A correlation in the Ising antiferromagnet on a two-dimensional net with coordination 3 and 4

The infinite net has sites A, B, C and D in each cell (x,y). The bonds are A–B, A–C(−1,0), A–D(0,−1), B–C, B–D, B–D(0,−1), C–D and their translates, where a bare letter means cell 0. Each site has a spin + or −, and δᵢⱼ is 1 for equal spins and 0 otherwise. The Boltzmann weight has a factor (3/4)^δᵢⱼ for each bond. Up to a shift of the energy's zero, that is H = −ΣJσᵢσⱼ with βJ = −0.144. Bound ⟨δᵢⱼ⟩ on sites A and B, averaged over the lattice's symmetries, in any periodic Gibbs state.

Bounds are rounded outwards (lower ones down, upper ones up), and the gaps between them come from the printed numbers.

Averaging over lattice symmetries and reversing all spins keeps a state Gibbs. In a Gibbs state any finite set of free sites has Boltzmann probabilities given its boundary (the Dobrushin–Lanford–Ruelle equations), but the boundary's distribution is unknown. So any quantity's average lies between its least and greatest conditional mean, and terms that average to zero by symmetry may be added to it first. The tables give these conditional means, with one boundary state for each distinct row of means, and in each ⟨X⟩ is the wanted average.

Let site 0 = B be free, with the boundary 1 = A, 2 = C, 3 = D, 4 = D(0,−1). Take X = (δ₀₁ + δ₀₂)/2 and Y = (δ₁₄ + δ₂₃)/2. By symmetry ⟨X⟩ = ⟨Y⟩.
boundary | odds +:− | X | Y | X − (5/23)(X − Y)
++++ | 81:256 | 81/337 | 1 | 0.405
+++− | 9:16 | 9/25 | 1/2 | 449/1150
++−− | 1:1 | 1/2 | 0 | 0.391
+−++ | 9:16 | 1/2 | 1/2 | 0.500
+−−+ | 1:1 | 1/2 | 1 | 0.609
X − (5/23)(X − Y) is least at +++−, so ⟨X⟩ ≥ 449/1150. X is greatest at ++−−, +−++ and +−−+, so ⟨X⟩ ≤ 1/2.

Let sites 0 = A and 1 = B be free, with the boundary 2 = C(−1,0), 3 = D(0,−1), 4 = C, 5 = D. Take X = δ₀₁, Y = δ₀₃ and V = δ₄₅. By symmetry ⟨X⟩ = ⟨Y⟩ and ⟨Y⟩ = ⟨V⟩.
boundary | odds ++:+−:−+:−− | X | Y | V | X − (2/13)(X − Y) − (1/28)(Y − V) | X − (9/32)(X − Y) + (1/167)(Y − V)
++++ | 243:768:576:1024 | 181/373 | 0.387 | 1 | 0.492 | 0.454
+++− | 27:48:64:64 | 13/29 | 75/203 | 0 | 0.423 | 0.428
++−− | 27:27:64:36 | 9/22 | 27/77 | 1 | 0.423 | 0.389
+−++ | 9:16:12:12 | 3/7 | 24/49 | 1 | 0.456 | 0.443
+−+− | 12:12:16:9 | 3/7 | 25/49 | 0 | 0.4229 | 0.4546
+−−− | 192:108:256:81 | 3/7 | 337/637 | 1 | 0.461 | 0.454
X − (2/13)(X − Y) − (1/28)(Y − V) is least at +−+−, so ⟨X⟩ ≥ 0.4229. X − (9/32)(X − Y) + (1/167)(Y − V) is greatest at +−+−, so ⟨X⟩ ≤ 0.4546.

Let sites 0 = D(0,−1), 1 = A and 2 = B be free, with the boundary 3 = B(0,−1), 4 = C(0,−1), 5 = C(−1,0), 6 = C, 7 = D. Take X = (δ₀₁ + δ₁₂)/2, Y = (δ₃₄ + δ₆₇)/2 and V = (δ₀₄ + δ₂₆ + δ₃₄ + δ₆₇)/4. By symmetry ⟨X⟩ = ⟨Y⟩ and ⟨X⟩ = ⟨V⟩.
boundary | X | Y | V | X + (11/54)(X − Y) − (1/2)(X − V) | X + (1/58)(X − Y)
+++++ | 0.450 | 1 | 0.692 | 0.459 | 0.441
++++− | 317/709 | 1/2 | 0.474 | 0.450 | 0.4462
+++−+ | 317/709 | 1/2 | 0.461 | 0.443 | 0.4462
+++−− | 0.444 | 1 | 0.672 | 0.445 | 0.434
++−++ | 927/2227 | 1 | 1523/2227 | 1525/3537 | 0.406
++−+− | 77/179 | 1/2 | 333/716 | 0.433 | 0.429
++−−+ | 77/179 | 1/2 | 165/358 | 0.4313 | 0.429
+−++− | 25/57 | 0 | 1/4 | 0.434 | 0.446
+−+−+ | 25/57 | 0 | 14/57 | 0.4314 | 0.446
+−−−+ | 25/57 | 0 | 29/114 | 0.436 | 0.446
X + (11/54)(X − Y) − (1/2)(X − V) is least at ++−++, so ⟨X⟩ ≥ 1525/3537. X + (1/58)(X − Y) is greatest at ++++− and +++−+, so ⟨X⟩ ≤ 0.4462.

Using every such identity gives a linear program for the boundary states' probabilities. Each row below adds one set of free sites, which replaces any that it contains. Gaps are relative to |⟨δᵢⱼ⟩ − 1/2|, the distance from random states, which is 0.0614 at the last row's midpoint.
region added | unknowns | ⟨δᵢⱼ⟩ ≥ | ⟨δᵢⱼ⟩ ≤ | gap | time
each single site | 9 | 0.398 | 0.474 | 124% | 0.01 s
A, B | 8 | 0.423 | 0.455 | 52% | <0.01 s
C(−1,0), A | 13 | 0.423 | 0.455 | 52% | 0.01 s
D(0,−1), B | 23 | 0.430 | 0.447 | 28% | 0.02 s
A, B, C | 21 | 0.432 | 0.445 | 21% | 0.02 s
D(0,−1), A, B | 21 | 0.432 | 0.444 | 20% | 0.02 s
C(0,−1), D(0,−1), A, B | 21 | 0.4366 | 0.4409 | 7.0% | 0.02 s
A, B, C, D, A(0,1) | 15 | 0.4370 | 0.4402 | 5.2% | 0.01 s
A, B, C, D, A(0,1), B(0,1) | 37 | 0.4379 | 0.4393 | 2.3% | 0.03 s
A, B, C, D, A(0,1), B(0,1), C(0,1) | 25 | 0.4379 | 0.4393 | 2.3% | 0.03 s

In row 10, the range is [0.4350, 0.4401] from one region and its own symmetries alone, the same with identities between single sites and [0.4379, 0.4393] with those between pairs. With the weight (3/4)^(δᵢⱼ) changed to w^(δᵢⱼ), row 10 gives [0.3568, 0.3774] at w = 2/5, [0.4017, 0.4078] at w = 3/5, [0.4584, 0.4589] at w = 5/6 and [0.4772, 0.4774] at w = 10/11.